Saturation field of competing exchange on a bond-depleted simple cubic lattice, J = (1, 1, 0.8, −1)

Spins 1/2 sit on an infinite simple cubic lattice with 1/6 of its bonds removed. Its 3D cell has eight sites (A1 to A4, B1 to B4), and B1(−1,0,0) is B1 shifted by (−1,0,0) cells. Each cell's 20 bonds form four symmetry classes:
class 1, J₁ = 1: A1–B1, A1–B1(−1,0,0), A2–B4, A2–B4(−1,0,0), A3–B3, A3–B3(−1,0,0), A4–B2, A4–B2(−1,0,0) (making chains)
class 2, J₂ = 1: A1–A2(0,0,1), A1–A3(0,1,0), A2–A4(0,1,0), A3–A4(0,0,1) (making squares)
class 3, J₃ = 0.8: A1–A2, A1–A3, A2–A4, A3–A4 (making squares)
class 4, J₄ = −1: B1–B3, B1–B4, B2–B3, B2–B4 (making squares)
H = Σ J Sᵢ·Sⱼ − h Σ Sᶻᵢ counts each bond once, with ħ = 1. Bound h*, the least h at which the fully polarized state is a ground state.

Bounds are rounded outwards (lower ones down, upper ones up). Gaps come from the printed bounds.

Let p₁, p₂, p₃, p₄ average the singlet projector Π = 1/4 − S·S by class, and n average ν = 1/2 − Sᶻ. A cell's energy exceeds the polarized state's by −8p₁ − 4p₂ − 3.2 p₃ + 4p₄ + 8hn. Since 0 ≤ Πᵢⱼ ≤ νᵢ + νⱼ, and the antiferromagnetic couplings sum to 5.6 at A1 and 2 at B1, h* ≤ 5.6.

Give a magnon, or one flipped spin, the amplitudes u = 6, −6, −6, 6, −1, −1, 1, 1 on A1, A2, A3, A4, B1, B2, B3, B4 in every cell. A bond's Π is then (Δu)²/2, and by class Σ(Δu)² is 8 × 7² = 392, 4 × 12² = 576, 4 × 12² = 576 and 4 × 2² = 16. So h* ≥ (392 + 576 + 0.8 × 576 − 16)/(2 × 148) = 883/185 > 4.772.

This optimized state lies below the polarized one for h under its entry, by interval arithmetic.
state | h* ≥
one magnon, with Bloch phases (0°, 0°, 0°) per cell | 4.773
A search for compact bound states of two, three or four magnons found none that beats one magnon.

Spread the coefficients of −8p₁ − 4p₂ − 3.2 p₃ + 4p₄ + 8hn over a cluster to make an operator W, perhaps with added terms whose weights cancel over equivalent places. If W ≥ 0, then summing its symmetry copies shows that no state lies below the polarized one, so h* ≤ h. Here is one of 11 clusters tried with tuned weights, the best trade-off of bound and simplicity in its size range:
I, a square with two of its twelve neighbours: A1, A2, B4, B1, A1(0,0,−1), A2(0,0,1)
The table has the best h at which a search by Newton's method certified each, to 0.001, with the number of free weights in brackets.
cluster | sites | equal weights | tuned weights | added pair terms | added three-site terms | gap relative to 4.773 | seconds
I | 6 | 6.640 | 4.774 (1) | none free | none free | 0.021% | 1

At h = 4.78, number the sites of I from 1 to 6 and share out these weights evenly:
Π, class 1, total −8: −8 over 1–4, 2–3
Π, class 2, total −4: −4 over 1–6, 2–5
Π, class 3, total −3.2: −3.2 over 1–2
Π, class 4, total 4: 4 over 3–4
ν, A sites, total 19.12: 15.1 over 1, 2; 4.02 over 5, 6
ν, B sites, total 19.12: 19.12 over 3, 4
With 1 to 6 flipped spins, W's lowest levels are 0.0069, 0.92, 4.7, 12, 24, 38. Interval Cholesky factorization proves W ≥ 0.0068 outside the polarized state, where it vanishes, so h* ≤ 4.78. The table's 4.774 comes from a separate certificate at that h, with the weights tuned to seven decimals.

The best upper bound is the table's entry for I with tuned weights, whose certificate isn't printed. So 4.773 ≤ h* ≤ 4.774. The two sides are only 0.001 apart.